The Jordan–Wigner solution of the XY model in a field on an open chain of four sites

Each site has a spin ½ with Pauli matrices X, Y, Z, and a string is a product of these. Enclose the lowest eigenvalue E₀ of
  (a) H = X₁X₂ + X₂X₃ − X₃X₄ − 2Y₁Y₂ − Y₂Y₃ − Y₃Y₄ − 2Z₁ − 2Z₂ − 2Z₃ − 3Z₄
  (b) H = −2X₁X₂ − 2X₂X₃ − 2X₃X₄ + Y₁Y₂ − Y₂Y₃ + Y₃Y₄ − 3Z₁ − 3Z₂ − 3Z₃ − 3Z₄
  (c) H = −3X₁X₂ + 2X₂X₃ + 2X₃X₄ − Y₁Y₂ + 2Y₂Y₃ − Y₃Y₄ − 2Z₁ − Z₂ − 3Z₃ − Z₄
  (d) H = −X₁X₂ − X₂X₃ − X₃X₄ − Y₁Y₂ + Y₂Y₃ − Y₃Y₄ − 2Z₁ − Z₂ − Z₃ − 2Z₄

Bounds, including intermediate ones, are rounded outwards (lower ones down, upper ones up). Percentages come from the rounded numbers as printed.

(a) Let aⱼ = Z₁⋯Zⱼ₋₁Xⱼ and bⱼ = Z₁⋯Zⱼ₋₁Yⱼ, which all anticommute and square to 1. Then X₁X₂ = ia₂b₁, X₂X₃ = ia₃b₂, X₃X₄ = ia₄b₃, Y₁Y₂ = ia₁b₂, Y₂Y₃ = ia₂b₃, Y₃Y₄ = ia₃b₄, Z₁ = −ia₁b₁, Z₂ = −ia₂b₂, Z₃ = −ia₃b₃, Z₄ = −ia₄b₄. So H = Σ Mⱼₖ iaⱼbₖ. Rotating the a's and the b's separately makes M diagonal, so the levels are Σ ±ε over its singular values ε.

Here M = [[2, −2, 0, 0], [1, 2, −1, 0], [0, 1, 2, −1], [0, 0, −1, 3]] and MMᵀ = [[8, −2, −2, 0], [−2, 6, 0, 1], [−2, 0, 6, −5], [0, 1, −5, 10]], with characteristic polynomial x⁴ − 30x³ + 298x² − 1116x + 1296. Its roots x = ε² give
  1.46 < ε < 1.47, where it goes from about 1.2 to −5.0
  2.15 < ε < 2.16, where it goes from about −1.8 to 3.0
  3.09 < ε < 3.1, where it goes from about 5.2 to −4.0
  3.69 < ε < 3.7, where it goes from about −10 to 21
The lowest level is at least −1.47 − 2.16 − 3.1 − 3.7 = −10.43 and at most −10.390.

So −10.430 ≤ E₀ ≤ −10.390, and the gap 2ε to the next level is at least 2.92. The term-by-term bound, −16, is 53% deeper than this lower bound.

(b) Here M = [[3, 1, 0, 0], [−2, 3, −1, 0], [0, −2, 3, 1], [0, 0, −2, 3]] and MMᵀ = [[10, −3, −2, 0], [−3, 14, −9, 2], [−2, −9, 14, −3], [0, 2, −3, 13]], with characteristic polynomial x⁴ − 51x³ + 863x² − 5622x + 10609. Its roots x = ε² give
  1.76 < ε < 1.77, where it goes from about 51 to −5.7
  3.36 < ε < 3.37, where it goes from about −7.4 to 0.18
  3.51 < ε < 3.52, where it goes from about 4.1 to −3.5
  4.91 < ε < 4.92, where it goes from about −150 to 162
The lowest level is at least −1.77 − 3.37 − 3.52 − 4.92 = −13.58 and at most −13.540.

So −13.580 ≤ E₀ ≤ −13.540, and the gap 2ε to the next level is at least 3.52. The term-by-term bound, −21, is 55% deeper than this lower bound.

(c) Here M = [[2, −1, 0, 0], [−3, 1, 2, 0], [0, 2, 3, −1], [0, 0, 2, 1]] and MMᵀ = [[5, −7, −2, 0], [−7, 14, 8, 4], [−2, 8, 14, 5], [0, 4, 5, 5]], with characteristic polynomial x⁴ − 38x³ + 343x² − 778x + 169. Its roots x = ε² give
  0.49 < ε < 0.5, where it goes from about 1.5 to −4.7
  1.75 < ε < 1.76, where it goes from about −0.17 to 13
  2.96 < ε < 2.97, where it goes from about 18 to −32
  5.09 < ε < 5.1, where it goes from about −37 to 1000
The lowest level is at least −0.5 − 1.76 − 2.97 − 5.1 = −10.33 and at most −10.290.

So −10.330 ≤ E₀ ≤ −10.290, and the gap 2ε to the next level is at least 0.98. The term-by-term bound, −18, is 74% deeper than this lower bound.

(d) Here M = [[2, −1, 0, 0], [−1, 1, 1, 0], [0, −1, 1, −1], [0, 0, −1, 2]] and MMᵀ = [[5, −3, 1, 0], [−3, 3, 0, −1], [1, 0, 3, −3], [0, −1, −3, 5]], with characteristic polynomial x⁴ − 16x³ + 74x² − 80x + 25 = (x² − 8x + 5)². Its roots x = ε² give
  ε² = 4 − √11, so 0.826 < ε < 0.827, twice
  ε² = 4 + √11, so 2.704 < ε < 2.705, twice
The lowest level is at least −0.827 − 0.827 − 2.705 − 2.705 = −7.064 and at most −7.060.

So −7.064 ≤ E₀ ≤ −7.060, and the gap 2ε to the next level is at least 1.652. The term-by-term bound, −12, is 70% deeper than this lower bound.